Certified bond orders and charges of a C₁₂H₁₂ dication with one pentagon in the Hubbard model

The neutral parent is C₁₂H₁₂, with the SMILES [CH2]C(=C)C=C1C=CC([CH2])=C1C=C. Its 12 carbons, numbered in that order, have one π orbital each, and the 12 bonds are 1–2–3, 4–5–6–7–8–9, 10–11–12, 2–4, 5–10 and 8–10. The Hamiltonian is H = −t Σ hᵢⱼ + U Σ nᵢ↑nᵢ↓, where hᵢⱼ = Σσ (c†ᵢσ cⱼσ + h.c.) hops along a bond. Here t = 1 and U = 1.5, so energies are in units of t.

Consider the lowest state of this finite lattice model with 10 π electrons and total spin S = Sᶻ = 0, or the equal mixture if there are several. We bound its expectation values of 12 local operators X, such as h₆₇, n₆, n₁↑n₁↓ and S₆·S₇. A bond's order is ⟨hᵢⱼ⟩/2.

Bounds are rounded outwards (lower ones down, upper ones up, after a tiny safety margin that can shift even round values). Ratios and percentages come from the printed numbers.

The Hückel levels are −2.349, −1.786, −1.286, −1.111, −0.560, 0 (twice), 0.395, 1.038, 1.580, 1.900 and 2.179, so 10 free electrons close a shell below a gap of 0.560. A Lanczos vector of spin 0 over 627,264 determinants shows that the lowest singlet has ⟨H⟩ ≤ −11.3505, against −10.8888 for the best determinant found, a correlation energy of 0.4617. So that singlet's ⟨X⟩ lies between the least and greatest values over all moments that obey its ceiling on ⟨H⟩, make ⟨A†B⟩ a positive semidefinite matrix, and have ⟨A†Z⟩ = 0 for Z = Σnᵢ − 10 and the total Sᶻ and S⁺. They are also invariant under spin rotations and the symmetry (1↔3). A and B run over 1, cᵢσ, nᵢ, nᵢ↑nᵢ↓, cᵢ↑cᵢ↓ and the spins Sᵢ and the families below, together with adjoints, spin-rotated images and i ↔ j.

level | added | moments | ⟨H⟩ ≥ | room under the ceiling | room/correlation energy | seconds for all X
1 | nᵢ↓cᵢ↑ on the 12 atoms | 580 | −11.7519 | 0.4014 | 87% | 9.3
2 | Sᶻᵢcⱼ↑ + S⁻ᵢcⱼ↓ on the 12 bonds | 1189 | −11.5230 | 0.1725 | 37% | 44
3 | c†ᵢσ cⱼσ′ and cᵢσ cⱼσ′ on the 12 bonds | 1836 | −11.4969 | 0.1464 | 32% | 110
4 | stationarity conditions, ⟨[H, A†B]⟩ = 0, true of any eigenstate, for A and B of the form cᵢ↑ or nᵢ↓cᵢ↑ | 1975 | −11.4895 | 0.1390 | 30% | 150

Each end of each interval on ⟨X⟩ has its own verified certificate.

X | free electrons | level 1 | level 2 | level 3 | level 4 | symmetry-averaged trial state
h₁₂ | 1.249 | [0.78, 1.42] | [0.95, 1.38] | [0.979, 1.367] | [1.064, 1.310] | 1.235
h₂₄ | 0.907 | [0.06, 1.53] | [0.34, 1.32] | [0.381, 1.277] | [0.590, 1.077] | 0.821
h₄₅ | 1.309 | [0.41, 1.79] | [0.78, 1.66] | [0.840, 1.643] | [0.988, 1.504] | 1.341
h₆₇ | 1.621 | [0.43, 1.90] | [0.85, 1.81] | [0.921, 1.797] | [1.055, 1.687] | 1.568
h₇₈ | 0.871 | [0.04, 1.57] | [0.34, 1.37] | [0.379, 1.324] | [0.571, 1.131] | 0.814
h₆₇ − h₇₈ | 0.750 | [−0.91, 1.66] | [−0.35, 1.35] | [−0.253, 1.315] | [0.013, 1.033] | 0.754
n₁ | 0.428 | [0.26, 1.13] | [0.35, 0.97] | [0.366, 0.945] | [0.457, 0.896] | 0.534
n₆ | 1.041 | [0.34, 1.39] | [0.60, 1.28] | [0.636, 1.255] | [0.763, 1.079] | 1.001
n₁↑n₁↓ | 0.046 | [−0.001, 0.178] | [0.001, 0.114] | [0.001, 0.110] | [0.018, 0.089] | 0.032
n₆↑n₆↓ | 0.271 | [−0.01, 0.46] | [0.02, 0.37] | [0.029, 0.352] | [0.067, 0.254] | 0.190
S₆·S₇ | −0.246 | [−0.67, 0.67] | [−0.52, −0.03] | [−0.499, −0.055] | [−0.431, −0.100] | −0.338
S₈·S₁₀ | −0.077 | [−0.62, 0.62] | [−0.29, 0.07] | [−0.261, 0.058] | [−0.231, 0.043] | −0.079

Level 2 proves that atom 1 has a positive π charge. Level 4 proves that bond 6–7 has a higher order than 7–8. No level proves that the interaction lowers ⟨n₁↑n₁↓⟩ or that the interaction lowers ⟨S₆·S₇⟩, as in the trial state. Subtracting level 4's intervals of h₆₇ and h₇₈ would give [−0.076, 1.116], 1.17 times as wide as bounding the difference itself. Stationarity narrows the intervals by 14% for S₈·S₁₀ up to 49% for n₆.

A worse trial state raises the ceiling. At level 3 the interval for h₇₈ then grows like this:

ceiling raised by | room | interval | width/√room
0 | 0.1464 | [0.379, 1.324] | 2.5
0.1 | 0.2464 | [0.225, 1.442] | 2.5
0.4 | 0.5464 | [−0.110, 1.662] | 2.4
2 | 2.1464 | [−1.119, 1.999] | 2.1

From the first row to the third, the width goes as the room to the power 0.48, near the ½ expected if the least energy at fixed ⟨X⟩ is quadratic in ⟨X⟩.